Six strictly correlated electrons in a dome-shaped cloud with a dome-shaped core

In continuous three-dimensional space, six electrons have a density ρ that is the sum of a part ∝ (1 − r²/4)^(3/2) for r < 2, holding 2, and a part ∝ √(1 − r²/16) for r < 4, holding 4. Pairs at distance d repel with w = 1/d. V is the least mean repulsion of any plan, a joint distribution of the 6 positions with density ρ.

Bounds on V and on integrals are rounded outwards (lower ones down, upper ones up), and percentages come from the printed numbers unless stated otherwise. The tangent's constant term is rounded down.

For a closed-form bound, project each position stereographically to a unit vector X in four dimensions, with r = 2 on the equator. Then 1/d = cc′/|X − X′| for c² = 4/(4 + r²). By its tangent in |X − X′|² near 1.55², 1/|X − X′| is at least 0.6991 + 0.2685 X·X′. The pair sums are squares of Σc and ΣcX less self-terms, and a mean square is at least the squared mean. With ∫ρc ≥ 4.147, ∫ρc² ≤ 3.019 and |∫ρcX| ≥ 0.45, this gives V ≥ ½[0.6991(4.147² − 3.019) + 0.2685(0.45² − 3.019)] ≥ 4.57.

Upper bounds. The mean number N(r) within r is 1, 2, … at r = 1.11, 1.54, 2.18, 2.83, 3.35. Cut ρ into 2400 thin shells of equal weight, deal them into 400 equally likely configurations, optimize each one's angles and rotate it at random. Placing electrons at N(r) = t, 1 + t, 2 + t, … for 0 < t < 1 gives V ≤ 4.6746, the zigzag t, 2 − t, 2 + t, 4 − t, 4 + t, … gives 4.6424, and annealing the deal gives 4.6375 (4 s).

Lower bounds. Suppose w ≥ g = u(r) + u(r′) + Σ_{l≤L} K_l(r, r′) P_l(cos θ) at all radii and mutual angles θ, where each kernel K_l is positive semidefinite. Summed over all pairs and self-pairs, its term is a sum of squared multipole moments, which average at least those of ρ (zero for l > 0). So V ≥ 5∫ρu + ½∬ρρK₀ − ½Σ∫ρK_l(r, r). A semidefinite program finds g in 18 radial splines, and interval arithmetic checks it everywhere, lowering it slightly where needed. Gaps to the best plan are relative to its repulsion:
L | unknowns | V ≥ | gap | time | g at r = r′ = 2.2
0 | 171 | 3.7548 | 19% | 3 s | 0.227
1 | 342 | 4.5793 | 1.3% | 5 s | 0.317 + 0.119 cos θ
2 | 513 | 4.6270 | 0.23% | 6 s | 0.340 + 0.151 cos θ + 0.038 P₂
3 | 684 | no gain | 0.23% | 5 s | 0.340 + 0.152 cos θ + 0.039 P₂
4 | 855 | no gain | 0.23% | 8 s | 0.340 + 0.152 cos θ + 0.039 P₂
Terms of g under 0.0005 in size are left out.

So 4.6270 ≤ V ≤ 4.6375. What follows is uncertified. In the best plan, multipole fluctuations account for 13% of the unrounded gap (l = 1) and 23% (l = 2). The rest is any other l, w − g on the plan's pairs, and discretization.

The bound's derivative approximates the Kantorovich potential v = δV/δρ; a trap −v would balance the repulsion. The last three columns are averages over the best plan, for an electron at r and for the count within r:
r | N(r) | ρ | v − v(3.8) | r² × outward force | distance to nearest neighbour | count's variance
0.61 | 0.20 | 0.20 | 1.22 | 0.13 | 2.0 | 0.16
0.91 | 0.60 | 0.17 | 1.11 | 0.34 | 2.1 | 0.24
1.2 | 1.20 | 0.13 | 0.980 | 0.66 | 2.1 | 0.16
1.4 | 1.68 | 0.098 | 0.887 | 0.93 | 2.0 | 0.22
1.6 | 2.14 | 0.067 | 0.793 | 1.22 | 2.2 | 0.28
2 | 2.78 | 0.022 | 0.609 | 1.77 | 2.3 | 0.20
2.4 | 3.30 | 0.020 | 0.444 | 2.27 | 2.6 | 0.21
2.7 | 3.77 | 0.019 | 0.331 | 2.60 | 2.8 | 0.20
3 | 4.32 | 0.017 | 0.228 | 2.90 | 3.1 | 0.24
3.3 | 4.90 | 0.014 | 0.136 | 3.17 | 3.2 | 0.41
3.6 | 5.47 | 0.011 | 0.0521 | 3.44 | 3.3 | 0.25
3.8 | 5.80 | 0.0079 | 0 | 3.59 | 3.5 | 0.16

How closely the rounded series for g follow w at r = r′ = 2.2:
θ | w | L = 1 | L = 2
15° | 1.741 | 0.432 | 0.520
30° | 0.878 | 0.420 | 0.495
45° | 0.594 | 0.401 | 0.456
60° | 0.455 | 0.377 | 0.411
75° | 0.373 | 0.348 | 0.364
90° | 0.321 | 0.317 | 0.321
105° | 0.286 | 0.286 | 0.286
120° | 0.262 | 0.258 | 0.260
150° | 0.235 | 0.214 | 0.233
180° | 0.227 | 0.198 | 0.227

Each program's dual is a relaxed pair distribution. In any plan 6 + 2⟨Σ_{i<j} P_l(cos θ)⟩ is a mean square, but these distributions need to keep it nonnegative only for l ≤ L:
l | L = 1 | L = 2 | plan
1 | 0.2 | 0.3 | 0.3
2 | −4 | 0.4 | 0.3
3 | 11 | 4 | 3
4 | 10 | 14 | 14
5 | 2.1 | 1.7 | 3
6 | 5 | 7 | 5

Some of the plan's configurations, as radii and angles from the outermost, with their repulsion before rounding:
3.2 at 0°, 2.8 at 90°, 2.7 at 90°, 2.2 at 173°, 1.5 at 90°, 0.48 at 66°: repulsion 4.68
3.5 at 0°, 3.0 at 94°, 2.6 at 92°, 1.8 at 173°, 1.4 at 86°, 0.70 at 60°: repulsion 4.64
3.6 at 0°, 3.3 at 98°, 2.5 at 91°, 1.7 at 175°, 1.3 at 81°, 0.85 at 63°: repulsion 4.63
3.7 at 0°, 3.2 at 98°, 2.6 at 92°, 1.7 at 177°, 1.2 at 77°, 0.96 at 67°: repulsion 4.62
4.0 at 0°, 2.9 at 98°, 2.9 at 97°, 1.5 at 179°, 1.2 at 71°, 1.1 at 65°: repulsion 4.59